The one-dimensional exponential model of H–He–H

Four electrons on a continuous line repel by w(r) = exp(−r/3), in atomic units. Fixed nuclei of charges 1, 2 and 1 at x = −2.5, 0.5 and 2.5 attract each with v(x) = −exp(−|x + 2.5|/3) − 2 exp(−|x − 0.5|/3) − exp(−|x − 2.5|/3). E is the lowest singlet, and E′ the lowest triplet. Nuclear repulsion is not included.

Bounds, including those on v, orbital energies and Onsager's cost, are rounded outwards (lower ones down, upper ones up). Gaps and the percentage recovered come from the printed numbers.

Cutting the line at ±14 with Neumann conditions can only lower E, and v ≥ −0.048 outside. With one, two, three or four electrons out there, their repulsion dropped and the rest bounded as below, the energy is at least −4.959 − 0.048 = −5.007, −4.050 − 2 × 0.048 = −4.146, −2.372 − 3 × 0.048 = −2.516 or −4 × 0.048 = −0.192. So a lower bound for |x| < 14 holds on the whole line, up to −5.007.

At the nuclei, v(−2.5) = −1 − 2 exp(−1) − exp(−5/3) = −1.925, v(0.5) = −exp(−1) − 2 − exp(−2/3) = −2.881 and v(2.5) = −exp(−5/3) − 2 exp(−2/3) − 1 = −2.216. Inside the cuts, orbitals 1 to 6 have energies of at least −2.372, −1.835, −1.503, −1.109, −0.800, −0.557. Dropping w gives E ≥ −2 × 2.372 − 2 × 1.835 = −8.414.

Onsager: w is positive definite, so the four electrons with countercharges 1, 1.3 and 1 at −2.5, 0.5 and 2.5 have energy ≥ 0, self-terms included. In place of their repulsion, v becomes −0.7 exp(−|x − 0.5|/3), at a cost of ½(4 + 1² + 1.3² + 1²)w(0) + 1.3w(2) + 1.3w(3) + w(5) ≤ 5.180. The new levels inside the cuts give E ≥ −2 × 0.441 − 2 × 0.180 − 5.180 = −6.422, recovering 66% of w's effect (about 3.00).

A preliminary trial state gives E ≤ −5.41. Bazley's inequality w ≥ P[P(w + c)⁻¹P]⁻¹P − c holds for any projection P and shift c > 0. If P keeps the orbital products with energy under the cutoff −5.41 + 6c, all others stay at or above −5.41, and a finite matrix gives the bound. Projected singly, the pairs in the orbitals (1,1,2,2), even or odd under exchange, would trade means for harmonic means:
pair | number | ⟨w⟩ | 1/⟨1/(w + 0.02)⟩ − 0.02
(1,1) even | 1 | 0.725 | 0.674
(1,2) odd | 3 | 0.572 − 0.089 ≈ 0.483 | 0.431
(1,2) even | 1 | 0.572 + 0.089 ≈ 0.661 | 0.591
(2,2) even | 1 | 0.544 | 0.414
First order is about −8.414 + 0.725 + 3 × 0.483 + 0.661 + 0.544 ≈ −5.035. The cutoff −5.29 keeps 150 singlets and gives −5.422. The best trial state's main configurations in the first eight orbitals have these uncertified weights.
orbitals | energy | in that matrix's lowest state | in the best trial state
(1,1,2,2) | −2 × 2.372 − 2 × 1.835 = −8.414 | 0.4939 | 0.4917
(1,1,2,4) | −2 × 2.372 − 1.835 − 1.109 = −7.688 | 0.2445 | 0.2444
(1,2,2,3) | −2.372 − 2 × 1.835 − 1.503 = −7.545 | 0.0717 | 0.0728
(1,1,3,3) | −2 × 2.372 − 2 × 1.503 = −7.750 | 0.0577 | 0.0574
(1,1,2,3) | −2 × 2.372 − 1.835 − 1.503 = −8.082 | 0.0512 | 0.0511
(1,1,2,6) | −2 × 2.372 − 1.835 − 0.557 = −7.136 | 0.0177 | 0.0176
(1,1,3,5) | −2 × 2.372 − 1.503 − 0.800 = −7.047 | 0.0173 | 0.0171
all others | – | 0.0460 | 0.0479

Rayleigh–Ritz with walls at ±14 gives upper bounds, and gaps are relative to w's effect, 3.00.
c | cutoff | Neumann states | lower | upper | gap | time
0.02 | −5.29 | 150 | −5.4212 | −5.4143 | 0.23% | 90 ms
0.15 | −4.51 | 364 | −5.4182 | −5.4147 | 0.12% | 0.16 s
0.3 | −3.61 | 893 | −5.4170 | −5.4150 | 0.067% | 0.48 s
So −5.4170 ≤ E ≤ −5.4150. The trial state has ⟨Σw⟩ ≈ 2.58 and largest natural occupations 1.984, 1.797, 0.199, 0.016, with 1.24, 1.52 and 1.24 electrons nearest to x = −2.5, 0.5 and 2.5.

The same method encloses the other state.
state | bound without w (inside the cuts) | main orbitals and weight | lower | upper | minus E
lowest triplet | −8.082 | (1,1,2,3), 59% | −5.3299 | −5.3278 | [0.0851, 0.0892]

Moving the three nuclei gives:
spacings | nuclear repulsion | that plus E | E′ − E
2, 1 | 2w(1) + 2w(2) + w(3) = 2.8278 | [−3.2603, −3.2577] | [0.1763, 0.1826]
2.5, 1.5 | 2w(1.5) + 2w(2.5) + w(4) = 2.3459 | [−3.4061, −3.4029] | [0.1358, 0.1424]
3, 2 | 2w(2) + 2w(3) + w(5) = 1.95147 | [−3.4656, −3.4635] | [0.0851, 0.0892]
3.5, 2.5 | 2w(2.5) + 2w(3.5) + w(6) = 1.6273 | [−3.4866, −3.4840] | [0.0399, 0.0460]
4.5, 3.5 | 2w(3.5) + 2w(4.5) + w(8) = 1.1386 | [−3.5030, −3.4997] | [0.0009, 0.0088]
The total falls at each step outwards.